Ten spins with all-to-all anisotropic exchange: bounds from sums of squares

Ten spins ½ in a fully symmetric state have antiferromagnetic couplings along x and ferromagnetic ones along y, in a field (0, 0, 20). On the 11 states of S = 5, with [S_x, S_y] = iS_z,
H = S_x² − 3 S_y² − 20 S_z.
Bound the lowest eigenvalue E.

Bounds are rounded outwards (lower ones down, upper ones up). Gaps and percentages come from the printed numbers, unless stated otherwise.

A coherent state along the unit vector n has ⟨S_x²⟩ = 22.5 n_x² + 2.5, so ⟨H⟩ = 22.5 n_x² − 67.5 n_y² − 100 n_z − 5. At n = (0, 0.67, √0.5511), E ≤ −109.53. At the unrounded minimum the curvatures of ⟨H⟩/S are 12.19 and 36.00, so harmonic fluctuations would lower its −109.537 by (√36.00 − √12.19)²/4, to −111.110 (uncertified). With m the projection on the unrounded best n, the states m = 4 and 3 lie 24.1 and 46.1 above m = 5, and |⟨5|H|3⟩| ≈ 8.88. Mixing m ≥ 3 gives E ≤ −111.239, m ≥ 1 gives E ≤ −111.844 and m ≥ −3 gives E ≤ −113.337.

Berezin–Lieb. H is an integral over coherent-state projectors, which resolve the identity, of a function found by S_x → 6 n_x and S_x² → 6·6.5 n_x² − 3. So E is at least that function's minimum on the sphere. The function is 39 n_x² − 117 n_y² − 120 n_z + 6. Adding 117 (n² − 1) and completing squares, E ≥ 6 − 117 − 60²/117 ≥ −141.77.

Real squares. Adding 3 times the Casimir S_x² + S_y² + S_z² = 30 gives H + 90 = 4 S_x² + 3 S_z² − 20 S_z. Completing each square, E ≥ −90 − 10²/3 ≥ −123.34. Equality would need the sharp values S_x = 0 and S_z ≈ 3.33, against ΔS_x ΔS_y ≥ |⟨S_z⟩|/2 ≈ 1.665.

Complex squares are positive too, and bring in the commutators:
A = 4.04 S_x + 0.4 iS_y, A†A = 16.3216 S_x² + 0.16 S_y² − 1.616 S_z,
B = 3.04 S_z − 9.8, B†B = 9.2416 S_z² − 59.584 S_z + 96.04.
With 3.04 times the Casimir,
H + 91.2 = 4.04 S_x² + 0.04 S_y² + 3.04 S_z² − 20 S_z = A†A/4.04 + B†B/3.04 + r S_y² − 9.8²/3.04,
where r = 0.04 − 0.4²/4.04 ≈ 0.00040 > 0. So E ≥ −91.2 − 9.8²/3.04 ≥ −122.80.

Diagonalization gives E ≤ −113.71355, which is about 4.18 below the best coherent state's −109.537. Gaps are shares of that 4.18. The ground state's unrounded moments give ⟨A†A/4.04⟩ ≈ 1.5, ⟨B†B/3.04⟩ ≈ 7.6 and ⟨r S_y²⟩ ≈ 0.0041. The harmonic estimate is too high by 62%. The best sums of squares of polynomials of degree d in the spin give these bounds, beside the (uncertified) moments of their dual solutions. Each row has its own certificate, which isn't printed, so d = 1 can beat the rounded squares above.
d | operators | E ≥ | gap | ⟨S_x²⟩ | ⟨S_y²⟩ | ⟨S_z²⟩ | ⟨S_z⟩ | time
1 | 4 | −122.76529 | 217% | 0.14 | 19.33 | 10.54 | 3.25 | 20 ms
2 | 9 | −113.75951 | 1.1% | 0.69 | 10.46 | 18.86 | 4.15 | 50 ms
3 | 16 | −113.71370 | 0.0036% | 0.69 | 10.32 | 18.99 | 4.17 | 0.1 s
exact | – | −113.71356 | – | 0.69 | 10.32 | 18.99 | 4.17 | –

For other spins, with the linear terms multiplied by S/5, the energy, that scale and each method's gap are below. The row S = 5 uses the figures above, and the others unrounded ones.
S | E ≤ | scale | Berezin–Lieb | real squares | d = 1 | d = 2
5/2 | −30.19 | 2.28 | 684% | 192% | 174% | 0.036%
5 | −113.71 | 4.18 | 671% | 230% | 217% | 1.1%
10 | −440.33 | 4.99 | 1116% | 461% | 447% | 14%
20 | −1743.01 | 6.01 | 1854% | 837% | 825% | 29%